Bazley's bounds for two particles on a sphere around a magnetic monopole, with Rydberg-dressed repulsion

Two charged particles on a sphere that is pierced evenly by five flux quanta have H = ½(π₁² + π₂²) + V, with V = 80/(1 + r⁶) along the chord r, for unit radius. The π are kinetic momenta, every Landau level is kept, and there is no Zeeman term. E is the lowest level with total angular momentum 0, whose states are spatially antisymmetric.

Bounds are rounded outwards (lower ones down, upper ones up). Gaps come from the printed numbers.

Write the state as f(r) times the free state in the lowest Landau level. On f, H = 5/2 + K + V, and means ⟨…⟩ have the weight r¹¹ on [0, 2]. Here Krᵏ = ¼k(k + 12) rᵏ − k(k + 10) rᵏ⁻², so Kr² = −24 + 7r². ⟨Krᵏ⟩ = 0 gives ⟨r²⟩ = 24/7, ⟨r⁴⟩ = 12, ⟨r⁶⟩ = 128/3, ⟨r⁸⟩ = 768/5 and ⟨r¹⁰⟩ = 6144/11.

K has eigenfunctions f₀ = 1 and f₁ = 1 − (7/24)r², at 0 and 7, and ⟨f₁²⟩ = ⟨1 − (7/12)r² + (49/576)r⁴⟩ = 1 − 2 + 49/48 = 1/48. If P projects on the first n, Schwarz's inequality gives Bazley's V ≥ P(PV⁻¹P)⁻¹P. K plus this smaller operator is an n × n matrix with all other levels untouched, so its levels are lower bounds. V⁻¹ = (1 + r⁶)/80 needs
⟨f₀|1 + r⁶|f₀⟩ = ⟨1 + r⁶⟩ = 1 + 128/3 = 131/3
⟨f₀|1 + r⁶|f₁⟩ = ⟨1 − (7/24)r² + r⁶ − (7/24)r⁸⟩ = 1 − 1 + 128/3 − 224/5 = −32/15
⟨f₁|1 + r⁶|f₁⟩ = ⟨1 − (7/12)r² + (49/576)r⁴ + r⁶ − (7/12)r⁸ + (49/576)r¹⁰⟩ = 1591/2640.
Normalized, V⁻¹ ≈ [[0.5458, −0.1848], [−0.1848, 0.3616]], which is inverted before rounding.
n = 1 gives the level 80/(131/3) ≈ 1.832 < 7, so E − 5/2 ≥ 1.832.
For n = 2, inverting and adding K gives [[2.2152, 1.1318], [1.1318, 10.3438]], with lowest eigenvalue 6.2795 − √(4.0643² + 1.1318²) ≈ 2.061 < 16, so E − 5/2 ≥ 2.060.

Rayleigh–Ritz in the same functions gives upper bounds. Here are the bounds on E − 5/2, with gaps relative to V's shift of this level, about 2.07.
n | lower | upper | gap
1 | 1.832 | 2.337 | 24%
2 | 2.060 | 2.073 | 0.63%
4 | 2.06960 | 2.06990 | 0.014%
8 | 2.06979847 | 2.06979927 | 3.9×10⁻⁵%
16 | 2.06979913035 | 2.06979913040 | 2.4×10⁻⁹%
Altogether 4.56979913035 ≤ E ≤ 4.56979913040.